The spatial extent of triplet HNSe from energy bounds alone

HNSe lies in the yz plane, with z pointing from N to Se and H on the +y side. It has N–H = 1.02 Å, N–Se = 1.71 Å and ∠HNSe = 124°. Ĥ is the Coulomb Hamiltonian of 10 electrons (32 more are frozen) in 8 orbitals: 13a′² 14a′² 15a′² 5a″² 16a′¹ 6a″¹ of Hartree–Fock (ROHF) in cc-pVDZ, and the 2 virtual combinations closest to the STO-3G space. Its rounded integrals define a finite-basis problem, not the continuum one. Energies are in mEh, with totals counted from E(ROHF) = −2454.772 Eh. The spin-averaged Fock levels are 13a′ −840 (55% on Se), 14a′ −596 (46% on N), 15a′ −476 (68% on N), 5a″ −422 (83% on Se), 16a′ −176 (85% on Se), 6a″ −145 (83% on N), 17a′ 349 (55% on Se) and 18a′ 600 (53% on H). Percentages are uncertified weights of orbitals on atoms and, below, of vectors in excitations i → a of the ROHF determinant (only the largest are listed).

ψ is the lowest of 768 ³A″ states (in Cs), and A is the spatial extent, Σr² over the 10 active electrons, about the centre of nuclear charge (in a₀²). Operators are projected on these states. Enclose ⟨A⟩ in ψ from the concavity of the lowest energy of Ĥ + λA, using a sharp floor under the second level and these trial states, found anew at each λ in fixed orbitals: configuration interaction truncated by excitation rank. Bounds are rounded outwards. Widths are taken from the printed bounds; other table entries, intermediate steps and diagnostics use unrounded values.

As exceptions, the worked example's bounds on ⟨A⟩, its δ, each λ* and ratios quoted in the text come from the printed numbers. The Ritz bound U is rounded up, and Temple's L down.

Shell by shell, ROHF gives 2×8.154 (13a′) + 2×8.607 (14a′) + 2×8.994 (15a′) + 2×6.736 (5a″) + 7.394 (16a′) + 9.176 (6a″) ≈ 81.55. A's spectrum lies between A₋ = 64.4 and A₊ = 107.2. With ψ as a trial state, the lowest ³A″ level of Ĥ + λ(A − 81.6) obeys E₀(λ) ≤ E₀(0) + λ(⟨A⟩ − 81.6). So ⟨A⟩ is enclosed by a Ritz bound U ≥ E₀(0) and Temple's L = E − σ²/(β − E) ≤ E₀(±λ), where E and σ are a trial state's mean energy and spread. β is the second level (at λ = 0, 50% 15a′ → 16a′) rounded down, and is proved by an untimed Cholesky factorization after lifting the lowest state. λ is in mEh per a₀².

CISDTQ (699 functions) has U = −57.434. At λ = 2, L = −58.4974 − 8.1483²/(56 + 58.4974) ≈ −59.078, so ⟨A⟩ ≥ 81.6 + (−59.078 + 57.434)/2 ≈ 80.77. At λ = −2, L = −56.9728 − 8.4535²/(56 + 56.9728) ≈ −57.606, so ⟨A⟩ ≤ 81.6 + (−57.434 + 57.606)/2 ≈ 81.69.
λ | E | σ | β | L | ⟨A⟩
−10 | −61.300 | 9.00 | 51 | −62.023 | ≤ 82.06
−5 | −57.426 | 8.67 | 55 | −58.096 | ≤ 81.74
−2 | −56.973 | 8.45 | 56 | −57.606 | ≤ 81.69
−1 | −57.128 | 8.38 | 57 | −57.744 | ≤ 81.91
0 | −57.435 | 8.30 | 57 | −58.037 | –
1 | −57.892 | 8.22 | 56 | −58.486 | ≥ 80.54
2 | −58.497 | 8.15 | 56 | −59.078 | ≥ 80.77
5 | −61.196 | 7.92 | 55 | −61.737 | ≥ 80.73
10 | −68.547 | 7.58 | 50 | −69.033 | ≥ 80.44

Summed over excited states, the uncertified curvature −E₀″(0) is χ = 2×0.799²/114 (50% 15a′ → 16a′) + 2×0.963²/204 (52% 5a″ → 6a″) + 2×2.66²/660 (36% 14a′ → 17a′) + 2×1.60²/665 (22% 15a′ → 18a′) + … ≈ 0.150. If the uncertainty δ = U − L(0) = 0.603 and χ stayed constant, ±λ would give a width of 2δ/λ + χλ, which is least, 0.85, at λ* = √(1.206/0.150) ≈ 2.8. Of the actual 0.92, rounding aside, about 64% comes from the errors of L, 33% from curvature and the rest from the error of U.

For each trial space, trying round λ in a range set by λ*, the excitation gap and A's spread, and with the width in units of 0.334, the distance from ROHF's 81.553 to the uncertified true 81.219:
trial | dimension | ms each | δ | λ* | best λ tried | lower | upper | width
ROHF | 1 | <0.1 | 1200 | 130 | ±20 | A₋ | A₊ | 130
CIS | 25 | 0.2 | 1100 | 120 | ±20 | A₋ | A₊ | 130
CISD | 161 | 0.7 | 55 | 27 | ±20 | 76.3 | 86.4 | 30
CISDT | 453 | 6 | 38 | 23 | ±20 | 77.8 | 84.3 | 19
CISDTQ | 699 | 19 | 0.60 | 2.8 | ±2 | 80.77 | 81.69 | 2.8
CISDTQ5 | 765 | 27 | 0.19 | 1.6 | ±2 | 80.96 | 81.47 | 1.5

From CISDTQ to CISDTQ5, δ shrinks 3.2-fold and the width 1.8-fold. The ROHF value, 81.553, is first excluded by CISDTQ5, and that proves that correlation in this space lowers ⟨A⟩ by 0.08 to 0.60 a₀². Of the uncertified shift, −0.334, changes of occupation (chiefly 15a′ −0.086, 5a″ −0.077, 16a′ +0.076, 6a″ +0.076 and 17a′ +0.033) supply 0.112. The other −0.446 is off-diagonal, A_pq times the density matrix, with its largest terms from 15a′–16a′ (2×1.37×(−0.185) ≈ −0.51), 5a″–6a″ (2×0.782×0.184 ≈ 0.29) and 14a′–16a′ (2×1.16×(−0.0633) ≈ −0.15).

Varying N–Se, with new orbitals but λ kept near its best value above, CISDTQ5 gives:
N–Se | ROHF value | β − U | δ | λ | lower | upper
1.50 Å | 74.7 | 168 | 0.091 | ±1 | 74.49 | 74.78
1.71 Å | 81.55 | 114 | 0.19 | ±2 | 80.96 | 81.47
2.00 Å | 90.95 | 75 | 0.17 | ±1 | 90.08 | 90.67
2.30 Å | 101.67 | 56 | 0.039 | ±1 | 100.85 | 101.27
2.70 Å | 119.45 | 42 | 0.0019 | ±1 | 118.73 | 119.12

So ⟨A⟩ rises at each step from 1.50 Å to 2.70 Å.